# Turning a rounded numerical certificate into a proof: 2 electrons in 3 orbitals of [H₂B···H···H]⁺ with H1 1.17 Å from B and 2.07 Å from H5

The reacting complex [H₂B···H···H]⁺, with H1 1.17 Å from B and 2.07 Å from H5, in a straight line. We keep 2 electrons in 3 localized RHF/def2-SVP orbitals, and freeze the other 6. Filled in the mean field: 1 = σ(H1–B). Empty: 2 = p(B), 3 = s(H5).

H = Σ h_pq E_pq + ½ Σ (pq|rs) (E_pq E_rs − δ_qr E_ps), where E_pq = a†_p↑ a_q↑ + a†_p↓ a_q↓. It is defined by these rounded integrals, in millihartree, with h_pq = h_qp and (pq|rs) = (qp|rs) = (rs|pq). Any others are zero.
h11 = −1395, h22 = −804, h33 = −940, h13 = 100
(11|11) = 577, (11|22) = 373, (11|33) = 301, (22|22) = 480, (22|33) = 182, (33|33) = 610
(12|12) = 25, (13|13) = 68, (23|23) = 2
(11|13) = −100, (22|13) = −64, (33|13) = 96
(12|23) = −4

Proved bounds are rounded outwards, and the gaps between them come from the printed numbers. Means, estimates and other approximate numbers below are rounded one at a time, so a list of them can miss its exact total in the last digit, and one that shows as zero may just be small.

Let E be the lowest energy of 2 electrons with total spin 0. A numerical solver can find a sum of squares that nearly equals H − L, but its output is inexact, so it proves nothing as it stands. The aim is to repair it while giving up as little of L as possible. We keep very few digits here, so that the cost of each step shows.

## A trial state

H is small enough to diagonalize numerically, so we use the ground state and its energy to choose a short trial state, allowing up to nine configurations and 30 determinants in all. For an upper bound, mix these configurations, where |↑0↓⟩ means a†_1↑ a†_3↓ acting on the vacuum, and so on:
φ1 = |200⟩
φ2 = |002⟩
φ3 = |↑0↓⟩ − |↓0↑⟩
φ4 = |020⟩
The determinant |200⟩ has the energy −2·1395 + 577 = −2213. By the Slater–Condon rules, the lower triangle of ⟨φi|H + 2213|φj⟩ is
φ1: 0
φ2: 68, 943
φ3: 0, 392, 494
φ4: 25, 2, −8, 1085
Take ψ = 50 φ1 − 5 φ2 + 4 φ3 − φ4. Then ⟨ψ|H + 2213|ψ⟩ = −19532 and ⟨ψ|ψ⟩ = 2558, so E ≤ −2213 − 19532/2558 ≤ −2220.6.

## The solver's answer

Let e_pqrs = E_pq E_rs − δ_qr E_ps, n_p = E_pp and T_pq = E_pq + E_qp, with numbers in place of subscripts, as in e1123, let N count the electrons, and let S² be the square of their total spin. P_pp = a_p↓ a_p↑ and P_pq = a_q↓ a_p↑ + a_p↓ a_q↑ remove singlet pairs. R_pq = (√2 a_q↑ a_p↑, a_q↓ a_p↑ + a_q↑ a_p↓, √2 a_q↓ a_p↓) removes a triplet pair. S_pq = ½ a_p† σ a_q, with σ the Pauli matrices, is a spin vector. Products of vectors are summed over their components. We give the solver a small penalty, refined over three runs, that favours using fewer operators. The solver says that H − L ≈ Σ G_XY X†Y + Z, with L = −2220.7, where
Z = (N − 2)(−1110 + 303 n1 + 178 n2 + 134 n3 + 28 T13) − 65 S²
vanishes on the states in question. G should be positive semidefinite, which would make the first part a sum of squares. It has these blocks, shown by their lower triangles.

Block 1:
P11: 2
P22: 8, 32
P33: 22, 88, 247
P13: 3, 14, 38, 6

Block 2:
R12: 11
R23: 1, 0

Block 3:
n1: 0
E13: −6, 71
n2: 0, −2, 0
E31: −1, 7, 0, 1
n3: 0, 6, 0, 1, 0

Block 4:
E12: 35
E21: 1, 0
E23: −4, 0, 0
E32: 26, 1, −3, 20

Block 5:
S11: 86
S13: 177, 363
S22: −17, −35, 3
S31: −10, −21, 2, 1
S33: −16, −33, 3, 2, 3

Block 6:
S12: 322
S21: −10, 0
S23: 28, −1, 9
S32: 194, −9, 53, 312

## What is wrong with it

First, the identity isn't exact. To find the error ε = H − L − Z − Σ G X†Y, put everything in normal order, using
P_pr†P_qs = e_pqrs + e_psrq, halved for each P with two equal indices
R_pr†R_qs = e_pqrs − e_psrq
E_qp†E_rs = e_pqrs + δ_qr E_ps
S_qp†S_rs = ¾ δ_qr E_ps − ¼ e_pqrs − ½ e_psrq
An operator and its adjoint have the same mean in a real state, so we count them together. For example, here are a few coefficients in H, less those in Z and in each block that has them:
e1122: 373 − 513.5 − 11 − 8.5 + 161 = 1
e1221: 25 − 65 + 11 − 35 − 17 + 80.5 = −0.5
e1322: −128 − 56 + 2 + 4 − 16.5 + 193 = −1.5
e1333: 192 − 56 − 76 − 14 − 46.5 = −0.5
e2332: 2 − 65 − 20 + 3 + 80.25 = 0.25
Altogether,
ε = 0.7 + 0.5 E11 − E13 + 0.5 E33 + 0.25 e1111 + 2.5 e1113 + e1122 − 0.5 e1133 − 0.5 e1221 + 1.5 e1223 − 1.5 e1232 + 0.5 e1313 − 1.5 e1322 − 0.5 e1333 − 0.5 e2222 − 0.5 e2233 − 0.5 e2323 + 0.25 e2332 + e3333

Second, an optimal G has eigenvalues at zero, and rounding pushes some of them below it. The blocks' lowest eigenvalues, rounded down and checked exactly, are −0.47, −0.1, −1.25, −0.5, −0.48 and −0.67.

## The crudest repair

The mean of each E is at most 2 in size, and that of each e at most 4. Adding up the sizes of the coefficients gives ε ≥ 0.7 − 2·2 − 4·13 = −55.3. A block whose lowest eigenvalue is −η is at least −η Σ X†X, and each X†X is at most its largest eigenvalue:
block 1: Σ X†X ≤ 1 + 1 + 1 + 2 = 5
block 2: Σ X†X ≤ 6 + 6 = 12
block 3: Σ X†X ≤ 4 + 2 + 4 + 2 + 4 = 16
block 4: Σ X†X ≤ 2 + 2 + 2 + 2 = 8
block 5: Σ X†X ≤ 0.75 + 1.5 + 0.75 + 1.5 + 0.75 = 5.25
block 6: Σ X†X ≤ 1.5 + 1.5 + 1.5 + 1.5 = 6
So E ≥ −2220.7 − 55.3 − 5·0.47 − 12·0.1 − 16·1.25 − 8·0.5 − 5.25·0.48 − 6·0.67 = −2310.09.

## Using the number of pairs

That allows every term of ε to be as bad as the limits of 2 and 4 permit, all at once, although its mean in ψ is only about 2.4. A better way is to treat ε like a Hamiltonian. For a fixed number of particles it is a constant plus a sum over pairs, with its one-particle part shared among each particle's partners. So it is at least that constant, plus the number of singlet pairs times the lowest singlet eigenvalue of that two-particle matrix, and the same for triplets. Here the electrons form 1 singlet and 0 triplet pairs, and the 4 holes 3 and 3. With the eigenvalues rounded down,
by electrons, ε ≥ 0.7 − 1.87 = −1.17
by holes, ε ≥ 4.7 − 3·4.1 − 3·1.42 = −11.86

The same method applies to the sum of the terms −η Σ X†X, whose mean in ψ is about −10.7. By electrons, it is at least −11.17. By holes, it is at least −18.55 − 3·1.38 + 3·2.62 = −14.83. So E ≥ −2220.7 − 1.17 − 11.17 = −2233.04.

## Letting the pair blocks absorb the errors

An error only matters in the directions where G is nearly zero. Elsewhere G can absorb it for nothing. The blocks of P and R are themselves a two-particle matrix for electrons, and those of their adjoints are one for holes. So add ε, and the terms −η Σ X†X of all the other blocks, to one of these before taking its lowest eigenvalues.
With blocks 1 and 2, by electrons, the sum is at least 0.7 − 9.38 = −8.68.
So E ≥ −2220.7 − 8.68 = −2229.38.

## Raising only the cheap diagonal entries

Adding η to every diagonal entry of a block costs η times the mean of Σ X†X. It may be cheaper to raise only the entries that its negative directions need, and among those to prefer an X†X with a small mean in ψ.
In block 3 the means are about 3.92, 0.04, 0.00, 1.98 and 0.05. Adding 1 for n1, 0.4 for n2, 0.4 for E31 and 4.3 for n3 makes it positive.
In block 4 the means are about 0.00, 1.97, 0.03 and 0.00. Adding 0.2 for E21, 0.9 for E23 and 0.4 for E32 makes it positive.
In block 5 the means are about 0.01, 0.01, 0.00, 1.47 and 0.01. Adding 1.1 for S11, 0.6 for S22, 0.4 for S31 and 0.3 for S33 makes it positive.
In block 6 the means are about 0.00, 1.48, 0.02 and 0.00. Adding 0.5 for S21 and 1.5 for S23 makes it positive.
With these in place of the terms in η, the sum by electrons is at least 0.7 − 9.03 = −8.33. So E ≥ −2220.7 − 8.33 = −2229.03.

## Writing out the squares instead

Another way to make a block positive is to write it as explicit squares. Complete the square on its largest diagonal entry, round the coefficients, and repeat until only rounding errors are left. Squares are positive however they are rounded, and what is left of the block joins ε.
block 3: 71|E13 − 0.08 n1 − 0.03 n2 + 0.1 E31 + 0.08 n3|²
block 4: 35|E12 + 0.03 E21 − 0.11 E23 + 0.74 E32|²
block 5: 363|S13 + 0.49 S11 − 0.1 S22 − 0.06 S31 − 0.09 S33|²
block 6: 322|S12 − 0.03 S21 + 0.09 S23 + 0.6 S32|² + 196|S32 − 0.02 S21 + 0.18 S23|²
With no terms in η, the sum by electrons is then at least 0.7 − 2.45 = −1.75. So E ≥ −2220.7 − 1.75 = −2222.45.

## What each repair costs

| repair | loss from L, in millihartree |
| --- | --- |
| adding up the sizes | 89.4 |
| counting pairs | 12.3 |
| absorbing the errors | 8.68 |
| raising only the cheap entries | 8.33 |
| writing out the squares | 1.75 |

## Result

So, rounding outwards, −2222.5 ≤ E ≤ −2220.6 is proved for this Hamiltonian. The window is 1.9 millihartree wide. Diagonalizing in floating point gives E ≈ −2220.7, which isn't part of the proof.

# The same method for 2 electrons in 3 orbitals of [H₂B···H···H]⁺ with H1 1.28 Å from B and 1.17 Å from H5

The reacting complex [H₂B···H···H]⁺, with H1 1.28 Å from B and 1.17 Å from H5, in a straight line. We keep 2 electrons in 3 localized RHF/def2-SVP orbitals, and freeze the other 6. Filled in the mean field: 1 = σ(B–H1–H5). Empty: 2 = p(B), 3 = σ*(H1–H5).

H = Σ h_pq E_pq + ½ Σ (pq|rs) (E_pq E_rs − δ_qr E_ps), where E_pq = a†_p↑ a_q↑ + a†_p↓ a_q↓. It is defined by these rounded integrals, in millihartree, with h_pq = h_qp and (pq|rs) = (qp|rs) = (rs|pq). Any others are zero.
h11 = −1497, h22 = −808, h33 = −982, h13 = −80
(11|11) = 575, (11|22) = 332, (11|33) = 497, (22|22) = 480, (22|33) = 238, (33|33) = 626
(12|12) = 15, (13|13) = 132, (23|23) = 2
(11|13) = 80, (22|13) = 64, (33|13) = −68
(12|23) = 3

Let E be the lowest energy of 2 electrons with total spin 0.

## A trial state

H is small enough to diagonalize numerically, so we use the ground state and its energy to choose a short trial state, allowing up to nine configurations and 30 determinants in all. For an upper bound, mix these configurations, where |↑0↓⟩ means a†_1↑ a†_3↓ acting on the vacuum, and so on:
φ1 = |200⟩
φ2 = |002⟩
φ3 = |↑0↓⟩ − |↓0↑⟩
The determinant |200⟩ has the energy −2·1497 + 575 = −2419. By the Slater–Condon rules, the lower triangle of ⟨φi|H + 2419|φj⟩ is
φ1: 0
φ2: 132, 1081
φ3: 0, −296, 1138
Take ψ = 100 φ1 − 13 φ2 − 3 φ3. Then ⟨ψ|H + 2419|ψ⟩ = −173357 and ⟨ψ|ψ⟩ = 10187, so E ≤ −2419 − 173357/10187 ≤ −2436.0.

## The solver's answer

The solver says that H − L ≈ Σ G_XY X†Y + Z, with L = −2436.2, where
Z = (N − 2)(−1155 + 214 n1 + 111 n2 + 362 n3 + 56 T13) − 15 S²
vanishes on the states in question. G should be positive semidefinite, which would make the first part a sum of squares. It has these blocks, shown by their lower triangles.

Block 1:
P11: 1
P22: 13, 236
P33: 4, 78, 26
P13: 0, 4, 1, 0

Block 2:
R13: 63

Block 3:
P11†: 124
P22†: 2, 0
P33†: 16, 0, 2
P13†: 5, 0, 1, 0

Block 4:
n1: 0
E13: 8, 243
n2: 0, 2, 0
E31: 1, 31, 0, 4
n3: 0, −8, 0, −1, 0

Block 5:
E12: 0
E23: 0, 1
E32: −2, −9, 105

Block 6:
S11: 1
S13: −16, 303
S22: 0, −6, 0
S31: 2, −33, 1, 4
S33: −9, 174, −3, −19, 100

Block 7:
S12: 0
S21: 0, 0
S23: −1, 0, 3
S32: −9, 1, 39, 485

## What is wrong with it

First, the identity isn't exact. To find the error ε = H − L − Z − Σ G X†Y, put everything in normal order, using
P_pr†P_qs = e_pqrs + e_psrq, halved for each P with two equal indices
R_pr†R_qs = e_pqrs − e_psrq
E_qp†E_rs = e_pqrs + δ_qr E_ps
S_qp†S_rs = ¾ δ_qr E_ps − ¼ e_pqrs − ½ e_psrq
The adjoints of P and R give the same two-electron terms, along with one-electron terms and constants from their commutators. For example, here are a few coefficients in H, less those in Z and in each block that has them:
e1111: 287.5 − 225.25 − 0.5 − 62 + 0.75 = 0.5
e1223: 6 + 4 − 5 − 4.5 = 0.5
e1313: 132 − 4 − 16 − 62 − 49.5 = 0.5
e1322: 128 − 112 − 4 − 2.5 − 9 = 0.5
e1333: −136 − 112 − 2 − 2 + 18 + 232.5 = −1.5
Altogether,
ε = 0.2 − 0.5 E11 + 2.5 E13 + 0.5 E22 − 0.25 E33 + 0.5 e1111 − e1113 − 0.5 e1122 − 0.5 e1133 + 0.5 e1223 − 2 e1232 + 0.5 e1313 + 0.5 e1322 + 0.75 e1331 − 1.5 e1333 − 0.25 e2222 + 0.5 e2323 + 0.75 e3333

Second, an optimal G has eigenvalues at zero, and rounding pushes some of them below it. The blocks' lowest eigenvalues, rounded down and checked exactly, are −0.43, 63, −0.52, −0.56, −0.13, −0.73 and −0.44.

## The crudest repair

Adding up the sizes of the coefficients gives ε ≥ 0.2 − 2·3.75 − 4·9.75 = −46.3. A block whose lowest eigenvalue is −η is at least −η Σ X†X, and each X†X is at most its largest eigenvalue:
block 1: Σ X†X ≤ 1 + 1 + 1 + 2 = 5
block 3: Σ X†X ≤ 1 + 1 + 1 + 2 = 5
block 4: Σ X†X ≤ 4 + 2 + 4 + 2 + 4 = 16
block 5: Σ X†X ≤ 2 + 2 + 2 = 6
block 6: Σ X†X ≤ 0.75 + 1.5 + 0.75 + 1.5 + 0.75 = 5.25
block 7: Σ X†X ≤ 1.5 + 1.5 + 1.5 + 1.5 = 6
So E ≥ −2436.2 − 46.3 − 5·0.43 − 5·0.52 − 16·0.56 − 6·0.13 − 5.25·0.73 − 6·0.44 = −2503.4625.

## Using the number of pairs

That allows every term of ε to be as bad as the limits of 2 and 4 permit, all at once, although its mean in ψ is only about 0.0. A better way is to treat ε like a Hamiltonian. Here the electrons form 1 singlet and 0 triplet pairs, and the 4 holes 3 and 3. With the eigenvalues rounded down,
by electrons, ε ≥ 0.2 − 2.04 = −1.84
by holes, ε ≥ −3.8 − 3·0.93 − 3·0.34 = −7.61

The same method applies to the sum of the terms −η Σ X†X, whose mean in ψ is about −6.6. By electrons, it is at least −2.6 − 5.07 = −7.67. By holes, it is at least −8.87 − 3·1.65 + 3·0.74 = −11.6. So E ≥ −2436.2 − 1.84 − 7.67 = −2445.71.

## Letting the pair blocks absorb the errors

The blocks of P and R are themselves a two-particle matrix for electrons, and those of their adjoints are one for holes. So add ε, and the terms −η Σ X†X of all the other blocks, to one of these before taking its lowest eigenvalues.
With blocks 1 and 2, by electrons, the sum is at least −2.4 − 5.28 = −7.68.
With block 3, by holes, the sum is at least −12.67 − 3·1.31 + 3·1.26 = −12.82.
So E ≥ −2436.2 − 7.68 = −2443.88.
We try the remaining repairs only by electrons.

## Raising only the cheap diagonal entries

In block 3 the means are about 0.02, 1.00, 0.98 and 0.00. Adding 0.3 for P22†, 0.5 for P33† and 1 for P13† makes it positive.
In block 4 the means are about 3.93, 0.04, 0.00, 1.97 and 0.07. Adding 0.4 for n1, 1.4 for n2, 0.1 for E31 and 1.6 for n3 makes it positive.
In block 5 the means are about 0.00, 0.03 and 0.00. Adding 0.2 for E12 makes it positive.
In block 6 the means are about 0.00, 0.02, 0.00, 1.47 and 0.00. Adding 0.8 for S11, 1.5 for S22 and 0.7 for S33 makes it positive.
In block 7 the means are about 0.00, 1.47, 0.03 and 0.00. Adding 0.5 for S12, 0.1 for S21 and 0.7 for S23 makes it positive.
With these in place of the terms in η, the sum by electrons is at least −2.6 − 4.96 = −7.56. So E ≥ −2436.2 − 7.56 = −2443.76.

## Writing out the squares instead

block 3: 124|P11† + 0.02 P22† + 0.13 P33† + 0.04 P13†|²
block 4: 243|E13 + 0.03 n1 + 0.01 n2 + 0.13 E31 − 0.03 n3|²
block 5: 105|E32 − 0.02 E12 − 0.09 E23|²
block 6: 303|S13 − 0.05 S11 − 0.02 S22 − 0.11 S31 + 0.57 S33|² + 1.56|S33 − 0.23 S11 + 0.29 S22|²
block 7: 485|S32 − 0.02 S12 + 0.08 S23|²
With no terms in η, the sum by electrons is then at least −0.342 − 2.24 = −2.582. So E ≥ −2436.2 − 2.582 = −2438.782.

## What each repair costs

| repair | loss from L, in millihartree |
| --- | --- |
| adding up the sizes | 67.3 |
| counting pairs | 9.51 |
| absorbing the errors | 7.68 |
| raising only the cheap entries | 7.56 |
| writing out the squares | 2.58 |

## Result

So, rounding outwards, −2438.8 ≤ E ≤ −2436.0 is proved for this Hamiltonian. The window is 2.8 millihartree wide. Diagonalizing in floating point gives E ≈ −2436.2, which isn't part of the proof.

# The same method for one H–H σ bond and one empty orbital of [H₂B···H···H]⁺ with H1 2.46 Å from B and 0.78 Å from H5

The reacting complex [H₂B···H···H]⁺, with H1 2.46 Å from B and 0.78 Å from H5, in a straight line. We keep 2 electrons in 3 localized RHF/def2-SVP orbitals, and freeze the other 6. Filled in the mean field: 1 = σ(H1–H5). Empty: 2 = p(B), 3 = σ*(H1–H5).

H = Σ h_pq E_pq + ½ Σ (pq|rs) (E_pq E_rs − δ_qr E_ps), where E_pq = a†_p↑ a_q↑ + a†_p↓ a_q↓. It is defined by these rounded integrals, in millihartree, with h_pq = h_qp and (pq|rs) = (qp|rs) = (rs|pq). Any others are zero.
h11 = −1427, h22 = −596, h33 = −749, h13 = −15
(11|11) = 634, (11|22) = 188, (11|33) = 612, (22|22) = 481, (22|33) = 182, (33|33) = 642
(12|12) = 1, (13|13) = 157
(11|13) = 15, (22|13) = 28, (33|13) = −15

Let E be the lowest energy of 2 electrons with total spin 0.

## A trial state

H is small enough to diagonalize numerically, so we use the ground state and its energy to choose a short trial state, allowing up to nine configurations and 30 determinants in all. For an upper bound, mix these configurations, where |200⟩ means a†_1↑ a†_1↓ acting on the vacuum, and so on:
φ1 = |200⟩
φ2 = |002⟩
The determinant |200⟩ has the energy −2·1427 + 634 = −2220. By the Slater–Condon rules, the lower triangle of ⟨φi|H + 2220|φj⟩ is
φ1: 0
φ2: 157, 1364
Take ψ = 50 φ1 − 6 φ2. Then ⟨ψ|H + 2220|ψ⟩ = −45096 and ⟨ψ|ψ⟩ = 2536, so E ≤ −2220 − 45096/2536 ≤ −2237.7.

## The solver's answer

The solver says that H − L ≈ Σ G_XY X†Y + Z, with L = −2237.9, where
Z = (N − 2)(−1119 + 321 n1 − 131 n2 + 324 n3 − T13) + 5 S²
vanishes on the states in question. G should be positive semidefinite, which would make the first part a sum of squares. It has these blocks, shown by their lower triangles.

Block 1:
P11: 0
P22: 1, 8
P33: 0, 4, 2

Block 2:
R13: 158

Block 3:
n1: 0
E13: 2, 409
n2: 0, 26, 371
E31: 0, 46, 3, 5
n3: 0, −3, −2, 0, 0

Block 4:
E12: 6
E23: 0, 0
E32: −1, −1, 6

Block 5:
S11: 1
S13: −22, 375
S22: 0, −1, 0
S31: 2, −42, 0, 5
S33: −1, 16, 0, −2, 1

Block 6:
S23: 0
S32: 1, 6

## What is wrong with it

First, the identity isn't exact.
For example, here are a few coefficients in H, less those in Z and in each block that has them:
e1313: 157 − 92 − 63 = 2
e1322: 56 + 2 − 58 − 0.5 = −0.5
e1333: −30 + 2 + 6 + 21 = −1
e2222: 240.5 + 134.75 − 4 − 371 = 0.25
e3333: 321 − 320.25 − 1 + 0.75 = 0.5
Altogether,
ε = −0.1 − 0.25 E11 + 0.75 E22 − 0.75 E33 + 0.5 e1111 − 2 e1113 + 0.5 e1122 + e1133 + e1223 + 2 e1313 − 0.5 e1322 − e1333 + 0.25 e2222 − 1.5 e2233 − 0.5 e2323 + 0.5 e2332 + 0.5 e3333

Second, an optimal G has eigenvalues at zero, and rounding pushes some of them below it. The blocks' lowest eigenvalues, rounded down and checked exactly, are −0.49, 158, −0.52, −0.17, −0.59 and −0.17.

## The crudest repair

Adding up the sizes of the coefficients gives ε ≥ −0.1 − 2·1.75 − 4·11.75 = −50.6. A block whose lowest eigenvalue is −η is at least −η Σ X†X, and each X†X is at most its largest eigenvalue:
block 1: Σ X†X ≤ 1 + 1 + 1 = 3
block 3: Σ X†X ≤ 4 + 2 + 4 + 2 + 4 = 16
block 4: Σ X†X ≤ 2 + 2 + 2 = 6
block 5: Σ X†X ≤ 0.75 + 1.5 + 0.75 + 1.5 + 0.75 = 5.25
block 6: Σ X†X ≤ 1.5 + 1.5 = 3
So E ≥ −2237.9 − 50.6 − 3·0.49 − 16·0.52 − 6·0.17 − 5.25·0.59 − 3·0.17 = −2302.9175.

## Using the number of pairs

That allows every term of ε to be as bad as the limits of 2 and 4 permit, all at once, although its mean in ψ is only about −0.1. A better way is to treat ε like a Hamiltonian. Here the electrons form 1 singlet and 0 triplet pairs, and the 4 holes 3 and 3. With the eigenvalues rounded down,
by electrons, ε ≥ −0.1 − 2.16 = −2.26
by holes, ε ≥ 0.9 − 3·2.52 − 3·1.18 = −10.2

The same method applies to the sum of the terms −η Σ X†X, whose mean in ψ is about −4.5. By electrons, it is at least −5.09. By holes, it is at least −7.71 − 3·0.42 + 3·0.76 = −6.69. So E ≥ −2237.9 − 2.26 − 5.09 = −2245.25.

## Letting the pair blocks absorb the errors

The blocks of P and R are themselves a two-particle matrix for electrons, and those of their adjoints are one for holes. So add ε, and the terms −η Σ X†X of all the other blocks, to one of these before taking its lowest eigenvalues.
With blocks 1 and 2, by electrons, the sum is at least −0.1 − 5.76 = −5.86.
So E ≥ −2237.9 − 5.86 = −2243.76.

## Raising only the cheap diagonal entries

In block 3 the means are about 3.94, 0.03, 0.00, 1.97 and 0.06. Adding 0.2 for n1, 0.6 for E31 and 1.2 for n3 makes it positive.
In block 4 the means are about 0.00, 0.03 and 0.00. Adding 0.2 for E23 makes it positive.
In block 5 the means are about 0.00, 0.02, 0.00, 1.48 and 0.00. Adding 1.7 for S11, 0.4 for S22 and 0.3 for S33 makes it positive.
In block 6 the means are about 0.02 and 0.00. Adding 0.2 for S23 makes it positive.
With these in place of the terms in η, the sum by electrons is at least −0.1 − 5.59 = −5.69. So E ≥ −2237.9 − 5.69 = −2243.59.

## Writing out the squares instead

block 3: 409|E13 + 0.06 n2 + 0.11 E31 − 0.01 n3|² + 370|n2|²
block 4: 6|E12 − 0.17 E32|² + 5.83|E32 − 0.17 E23|²
block 5: 375|S13 − 0.06 S11 − 0.11 S31 + 0.04 S33|²
block 6: 6|S32 + 0.17 S23|²
With no terms in η, the sum by electrons is then at least −0.1 − 8.27 = −8.37. So E ≥ −2237.9 − 8.37 = −2246.27.

## What each repair costs

| repair | loss from L, in millihartree |
| --- | --- |
| adding up the sizes | 65.0 |
| counting pairs | 7.35 |
| absorbing the errors | 5.86 |
| raising only the cheap entries | 5.69 |
| writing out the squares | 8.37 |

## Result

So, rounding outwards, −2243.6 ≤ E ≤ −2237.7 is proved for this Hamiltonian. The window is 5.9 millihartree wide. Diagonalizing in floating point gives E ≈ −2237.9, which isn't part of the proof.